N-representability conditions along a potential curve: starting from 5 electrons in 5 orbitals of CoHF with its Co–F bond stretched to 2.00 Å

We compare three geometries.
A. CoHF, bent to 120°, with its Co–F bond stretched from 1.75 to 2.00 Å. Bond lengths in Å: Co–H 1.55.
B. CoHF, bent to 120°, with its Co–F bond stretched from 1.75 to 2.70 Å. Bond lengths in Å: Co–H 1.55.
C. CoHF, bent to 120°, with its Co–F bond stretched from 1.75 to 3.15 Å. Bond lengths in Å: Co–H 1.55.

We keep 5 electrons in 5 localized ROHF/def2-SVP orbitals of the doublet, and freeze the other 32. Filled in the mean field: 1 = d(Co), 2 = σ(Co–H). Half filled: 3 = d′(Co). Empty: 4 = sd(Co), 5 = σ*(Co–H).

H = Σ h_pq E_pq + ½ Σ (pq|rs)(E_pq E_rs − δ_qr E_ps), where E_pq = a_p†a_q + b_p†b_q, and a and b annihilate up and down electrons. Our bounds are for this finite model, defined by these rounded integrals, with h_pq = h_qp, (pq|rs) = (qp|rs) = (rs|pq) and all others zero. Repulsion integrals under 2 were replaced by their mean field. All energies are in millihartree. H leaves out the nuclear repulsion and the frozen electrons' energy, which change with the geometry, so only the gaps can be compared between geometries. Each integral is given at A/B/C.
h11 = −3269/−3348/−3384, h22 = −2153/−2213/−2244, h33 = −3180/−3253/−3286, h44 = −2764/−2804/−2820, h55 = −1794/−1868/−1904, h13 = 11/4/0, h24 = 341/364/375, h25 = −138/−161/−171, h45 = 632/661/670
(11|11) = 965/967/968, (11|22) = 393/401/406, (11|33) = 894/896/896, (11|44) = 753/742/736, (11|55) = 458/464/465, (22|22) = 535/536/535, (22|33) = 377/385/389, (22|44) = 359/362/364, (22|55) = 361/366/369, (33|33) = 973/975/974, (33|44) = 739/725/719, (33|55) = 449/454/454, (44|44) = 672/648/637, (44|55) = 414/413/411, (55|55) = 352/357/358
(12|12) = 7/8/8, (13|13) = 37/38/38, (14|14) = 22/20/20, (15|15) = 9/9/9, (23|23) = 3/4/4, (24|24) = 25/27/28, (25|25) = 81/85/88, (34|34) = 33/33/33, (35|35) = 12/12/12, (45|45) = 77/83/84
(11|13) = −2/0/0, (11|24) = −111/−117/−121, (11|25) = 82/89/93, (11|45) = −207/−218/−220, (22|13) = −4/−2/0, (22|24) = −27/−30/−31, (22|25) = −100/−98/−98, (22|45) = −53/−59/−62, (33|13) = −2/0/0, (33|24) = −101/−108/−110, (33|25) = 82/90/93, (33|45) = −196/−205/−207, (44|13) = −2/0/0, (44|24) = −91/−93/−95, (44|25) = 69/73/75, (44|45) = −170/−172/−172, (55|13) = −2/0/0, (55|24) = −40/−43/−45, (55|25) = −13/−10/−11, (55|45) = −72/−78/−79
(12|14) = −6/−5/−5, (12|15) = 5/6/6, (13|45) = 2/0/0, (14|15) = −8/−8/−8, (15|34) = −2/0/0, (23|34) = −5/−6/−6, (23|35) = 6/6/6, (24|25) = −13/−16/−17, (24|45) = 41/44/46, (25|45) = −23/−26/−27, (34|35) = −13/−14/−14

We want one set of conditions that bounds the energy E of the lowest doublet well at all three geometries. Which are needed where? The variational 2-RDM (two-electron reduced density matrix) lower bound, or bootstrap, is a semidefinite program. Its unknowns are the one- and two-body moments (expectation values), and it minimizes ⟨H⟩ under conditions that the true state meets. The moments that it finds, the minimizer, need not be those of any state. They can be taken real, and averaged over spin rotations and the changes of orbitals' signs that leave H unchanged. For an open shell, averaging over rotations makes the program smaller but the bound weaker. We start with the sum rules ⟨N⟩ = 5, ⟨E_pq N⟩ = 5⟨E_pq⟩ and ⟨S²⟩ = ¾, and with ⟨O†O⟩ ≥ 0 for every O that removes two electrons (the P condition), adds two (Q) or moves one (G). At each step we try further conditions, going on to larger ones, up to a limit, if none gains much. We shortlist them by their results, and from that list keep the cheapest that lowers the largest gap at least three quarters as much as the best.

For orbital 1, say, α1 = a1†a1, β1 = b1†b1, α1′ = 1 − α1, n1 = E11, m1 = 2 − n1, q1 = n1 − 1, S1 is its spin, and z1, s1 and d1 project on zero, single and double occupation. Numbers are computed in floating point unless they are called proved. Proved bounds are rounded outwards. Unproved energies and gains can be off by 1 in their last digit, as we round them so that they add up. Working uses the printed numbers, an expectation value given without working uses the unrounded moments, and a 0 may be a small number rounded.

The upper bounds come from trial states. Their main configurations are given as the number of electrons in each orbital, with their weights rounded down.
At A, the lowest doublet eigenvector is at −8477.517, with 22100 94.8%, 02120 3.1%, 02111 0.84%, 20102 0.74%, 21101 0.11%, 21110 0.08%.
At B, the lowest doublet eigenvector is at −8778.543, with 22100 94.6%, 02120 3.0%, 20102 0.87%, 02111 0.84%, 21110 0.20%, 21101 0.13%.
At C, the lowest doublet eigenvector is at −8918.684, with 22100 94.3%, 02120 3.1%, 20102 1.0%, 02111 0.87%, 21110 0.28%, 21101 0.14%.

Step 1. P, Q and G leave gaps of 7.293, 10.218 and 12.198.

We look at A. We show a few of the moments, rounded, in units of 10⁻⁴. We mostly pick ones that differ a lot from the trial state's, or that a test below depends on.
moment | meaning | trial state | minimizer
m1 | holes in d(Co) | 825 | 1594
n4 | electrons in sd(Co) | 741 | 1710
z2 | σ(Co–H) empty | 82 | 194
S1·S3 | spin correlation of d(Co) and d′(Co) | 0 | 323
S2·S3 | spin correlation of σ(Co–H) and d′(Co) | −15 | −359
E54 | an electron from sd(Co) to σ*(Co–H) | −295 | −469
E52² | a pair from σ(Co–H) to σ*(Co–H) | −1739 | −2373
Against the trial state, the minimizer changes the terms of H that move no electrons by +16.51. Among the others, it saves most on moving an electron from sd(Co) to σ*(Co–H) (−6.51), then a pair from σ(Co–H) to σ*(Co–H) (−5.14), then an electron from σ(Co–H) to σ*(Co–H) (−3.93).

To find the numbered tests, we scan thousands of simple inequalities at the minimizer, and pick a few that it breaks, favouring short ones with a large estimated gain.

(1) An odd number of electrons in d′(Co) leaves a net spin. With Y = q3 and T = 2 S2 + S3, Y + 2Tz is odd, so its square is at least 1, and averaging over rotations gives 3Y² + 4T² ≥ 3.
⟨Y²⟩ = ⟨1 − s3⟩ = 10000 − 9858 = 142
⟨T²⟩ = ⟨3 s2 + ¾ s3 + 4 S2·S3⟩ = 3(116) + ¾(9858) + 4(−359) = 6305.5
⟨3Y² + 4T² − 3⟩ = 3(142) + 4(6305.5) − 30000 = −4352, which is impossible. The trial state gives 45.

We look at B.
moment | meaning | trial state | minimizer
m1 | holes in d(Co) | 806 | 2173
n4 | electrons in sd(Co) | 742 | 2515
z1 | d(Co) empty | 403 | 854
S1·S3 | spin correlation of d(Co) and d′(Co) | 0 | 442
E54 | an electron from sd(Co) to σ*(Co–H) | −310 | −604
Against the trial state, the minimizer changes the terms of H that move no electrons by +26.98. Among the others, it saves most on moving an electron from sd(Co) to σ*(Co–H) (−11.23), then an electron from σ(Co–H) to σ*(Co–H) (−7.12), then a pair from σ(Co–H) to σ*(Co–H) (−6.32).

(2) The spin of d′(Co) can couple to d(Co) only while that holds one electron, and S1·S3 is −¾ in a singlet and ¼ in a triplet. So S1·S3 ≤ ¼ s1.
⟨¼ s1 − S1·S3⟩ = ¼(464) − 442 = −326, which is impossible. The trial state gives 0.

We look at C. The unit is now 10⁻³.
moment | meaning | trial state | minimizer
m1 | holes in d(Co) | 82 | 260
n4 | electrons in sd(Co) | 77 | 322
z2 | σ(Co–H) empty | 12 | 33
S2·S3 | spin correlation of σ(Co–H) and d′(Co) | −3 | −78
E54 | an electron from sd(Co) to σ*(Co–H) | −33 | −72
Against the trial state, the minimizer changes the terms of H that move no electrons by +36.46. Among the others, it saves most on moving an electron from sd(Co) to σ*(Co–H) (−13.45), then an electron from σ(Co–H) to σ*(Co–H) (−13.08), then a pair from σ(Co–H) to σ*(Co–H) (−6.77).

(3) W = 3 S2·S3 + S2·S4 vanishes unless σ(Co–H) has an unpaired electron. If only orbital 3 has one too, W ≥ −9/4, and if only 4 has, W ≥ −¾. If both have, W is 1 in the quartet and −1 ± ½√7 in the doublets. So, rounding down, W ≥ −(19/8) s2.
⟨(19/8) s2 + 3 S2·S3 + S2·S4⟩ = (19/8)(42) + 3(−78) + (−22) ≈ −156, which is impossible. The trial state gives 1.5.

(4) Let T = S2 + S3 + S5, the spin of σ(Co–H), d′(Co) and σ*(Co–H), and X = s3 − s2 − s5. If just 3 is singly occupied, X = 1 and a spin is left over, so T² ≥ ¾. Otherwise X ≤ 0. So T² ≥ ¾X.
⟨T² − ¾X⟩ = ⟨(3/2) s2 + (3/2) s5 + 2 S2·S3 + 2 S2·S5 + 2 S3·S5⟩ = (3/2)(42) + (3/2)(26) + 2(−78) + 2(−6) + 2(−21) = −108, which is impossible. The trial state gives 17.

Erdahl's T1 condition is ⟨O†O + OO†⟩ ≥ 0 for any sum O of products of three annihilators. The three-body terms cancel. T2 is like T1, but for products of a creator followed by two annihilators. Braces limit O to some orbitals. Three sets in braces give the orbitals for each of O's three factors. Doublet or quartet limits O to that spin. We can ask that a few orbitals have a positive reduced density matrix, with only the electron numbers and spins that the other orbitals can complete. Its higher moments are new unknowns, shared with any other condition on those orbitals.
A condition's cost is its number of Lagrange multipliers: one for an equation or inequality, and r(r + 1)/2 for each spin block with r rows, which makes 1000 for P, Q and G. Its gain is the rise in the bound when we add it and solve again.
To search for good orbitals for a type of condition, we estimate the gains of many choices at one geometry, solve with up to three of the most promising, and list the best at that geometry. Other candidates may just take the orbitals of a numbered test. In all we solve with 18 conditions, and list 11.
condition | cost | gain at A | gain at B | gain at C | largest gap
(1) alone | 1 | 1.779 | 1.978 | 2.084 | 10.114
(2) alone | 1 | 0.687 | 0.850 | 0.845 | 11.353
(3) alone | 1 | 1.948 | 2.293 | 2.474 | 9.724
(1) for every choice of orbitals | 20 | 1.801 | 2.008 | 2.120 | 10.078
(2) for every choice of orbitals | 20 | 0.688 | 0.850 | 0.845 | 11.353
(4) for every choice of orbitals | 30 | 1.046 | 1.411 | 1.693 | 10.505
T1 on {2}{3,4}{4,5} | 34 | 2.699 | 3.828 | 4.225 | 7.973
T1 on {2,4,5} | 37 | 2.997 | 4.307 | 5.120 | 7.078
quartet T2 on {2,3,4} | 45 | 1.948 | 2.330 | 2.482 | 9.716
T2 on {2,4}†{3}{2,4} | 46 | 1.982 | 2.328 | 2.482 | 9.716
density matrix of {2,3,4} | 103 | 2.284 | 2.985 | 3.275 | 8.923
We keep T1 on {2}{3,4}{4,5}, and the gaps become 4.594, 6.390 and 7.973.

Step 2. The largest gap is at C. The unit is now 10⁻⁴.
moment | meaning | trial state | minimizer
n4 | electrons in sd(Co) | 767 | 2082
z2 | σ(Co–H) empty | 116 | 262
m2n5 | holes in σ(Co–H) times electrons in σ*(Co–H) | 453 | 1078
S2·S3 | spin correlation of σ(Co–H) and d′(Co) | −30 | −484
E52 | an electron from σ(Co–H) to σ*(Co–H) | 369 | 468

(5) The spin of σ(Co–H) can't pair fully with d(Co), d′(Co) and sd(Co) at once. They have spin j ≤ 3/2, and its product with a spin ½ is at least −(j + 1)/2. So S2·(S1 + S3 + S4) ≥ −(5/4) s2.
⟨(5/4) s2 + S1·S2 + S2·S3 + S2·S4⟩ = (5/4)(440) + (−186) + (−484) + (−153) = −273, which is impossible. The trial state gives 21.5.

(6) An odd number of electrons in σ(Co–H), d′(Co) and σ*(Co–H) leaves a net spin. With Y = m2 + q3 − n5 and T = S2 + S3 + S5, Y + 2Tz is odd, so 3Y² + 4T² ≥ 3.
⟨Y²⟩ = ⟨1 + m2 + n5 + 2 z2 − s3 + 2 d5 + 2 m2q3 − 2 m2n5 − 2 q3n5⟩ = 10000 + 963 + 641 + 2(262) − 9632 + 2(210) + 2(−313) − 2(1078) − 2(−101) = 336
⟨T²⟩ = ⟨¾ s2 + ¾ s3 + ¾ s5 + 2 S2·S3 + 2 S2·S5 + 2 S3·S5⟩ = ¾(440) + ¾(9632) + ¾(221) + 2(−484) + 2(−48) + 2(18) ≈ 6692
⟨3Y² + 4T² − 3⟩ = 3(336) + 4(6692) − 30000 = −2224, which is impossible. The trial state gives 693.

T2′ extends T2 by letting each of its two squares add its own single annihilators, on any of the same orbitals, to O.
We solve with 14 conditions, and list 9.
condition | cost | gain at A | gain at B | gain at C | largest gap
(5) alone | 1 | 0.316 | 0.260 | 0.421 | 7.552
T1 on {1}{3}{2,4,5} | 27 | 0.586 | 0.833 | 1.028 | 6.945
(6) for every choice of orbitals | 30 | 0.173 | 0.242 | 0.424 | 7.549
quartet T2 on {1,2,3} | 45 | 0.459 | 0.315 | 0.290 | 7.683
quartet T2 on {2,4,5} | 45 | 0.226 | 0.497 | 0.652 | 7.321
T1 on {3}{1,3}{2,4,5} | 51 | 0.703 | 0.841 | 1.042 | 6.931
density matrix of {2,3,5} | 103 | 0.453 | 0.378 | 0.513 | 7.460
density matrix of {2,4,5} | 103 | 3.335 | 4.697 | 5.897 | 2.076
T2′ on {3}†{2,5}{2,4,5} | 142 | 0.616 | 0.801 | 1.106 | 6.867
We keep the density matrix of {2,4,5}, and the gaps become 1.259, 1.693 and 2.076.

Step 3. The largest gap is at C.
moment | meaning | trial state | minimizer
z1 | d(Co) empty | 412 | 480
z2 | σ(Co–H) empty | 116 | 147
S1·S3 | spin correlation of d(Co) and d′(Co) | 0 | 235
S2·S3 | spin correlation of σ(Co–H) and d′(Co) | −30 | −239
E52 | an electron from σ(Co–H) to σ*(Co–H) | 369 | 376

(7) This tests a diagonal element of T2 on d(Co) and d′(Co), with u = b1†a1b3, writing (u,v) for ⟨u†v + vu†⟩.
(u,u) = ⟨α1β1′β3 + α1′β1β3′⟩ = ⟨½ m1 − z1 − ⅔ S1·S3⟩ = ½(1054) − 480 − ⅔(235) ≈ −110, which is impossible. The trial state gives 0.

(8) The spin of σ(Co–H) can't pair fully with d′(Co), sd(Co) and σ*(Co–H) at once. They have spin j ≤ 3/2. So S2·(S3 + S4 + S5) ≥ −(5/4) s2.
⟨(5/4) s2 + S2·S3 + S2·S4 + S2·S5⟩ = (5/4)(166) + (−239) + (−25) + (−11) = −67.5, which is impossible. The trial state gives 16. Mixing in 67.5/83.5 ≈ 81% of the trial state would repair it, so alone it can close at most that much of the gap.

We solve with 16 conditions, and list 9.
condition | cost | gain at A | gain at B | gain at C | largest gap
(8) alone | 1 | 0.025 | 0.056 | 0.108 | 1.968
T2 on {1}†{1}{3} | 4 | 0.012 | 0.094 | 0.205 | 1.871
(7) for every choice of orbitals | 20 | 0.007 | 0.073 | 0.144 | 1.932
T2′ on {2}†{2}{3} | 22 | 0.049 | 0.179 | 0.277 | 1.799
T1 on {1}{3}{2,4,5} | 27 | 0.242 | 0.553 | 0.745 | 1.331
T1 on {1,3,4} | 37 | 0.044 | 0.200 | 0.365 | 1.711
density matrix of {2,3,4} | 103 | 0.317 | 0.758 | 0.976 | 1.100
T1 on {1}{2,3,4}{3,4,5} | 126 | 0.306 | 0.728 | 0.997 | 1.079
T2 on {1,2}†{1,3}{2,3} | 126 | 0.067 | 0.258 | 0.410 | 1.666
We keep the density matrix of {2,3,4}, and the gaps become 0.942, 0.935 and 1.100.

The non-parallelity error, the largest gap less the smallest, has gone from 4.905 to 0.165. For comparison, P, Q and G would leave 0.805, 1.234 and 1.445 with all of T1 at a cost of 875, or 0.120, 0.194 and 0.268 with all of T2′ at a cost of 10455.

For the member of the multiplet with Sz = S, which S₊ annihilates, instead of the average over rotations, P, Q and G alone would cost 2795 and leave an energy gap of 2.540 at A, 3.678 at B and 4.404 at C.

For the conditions that we kept, the Lagrange multipliers write H as a constant plus terms with nonnegative expectation values (a sum-of-squares certificate, too long to print). Rounding them and the trial states, checking in exact arithmetic and rounding the result outwards proves −8478.459 ≤ E(A) ≤ −8477.517, −8779.479 ≤ E(B) ≤ −8778.543 and −8919.785 ≤ E(C) ≤ −8918.683.
Evaluating the certificate in the trial state shows where the remaining gap at C is, rounded so as to add up: 0.075 in P, 0.029 in Q, 0.417 in G, 0.363 in T1 on {2}{3,4}{4,5}, 0.156 in the density matrix of {2,4,5} and 0.060 in the density matrix of {2,3,4}.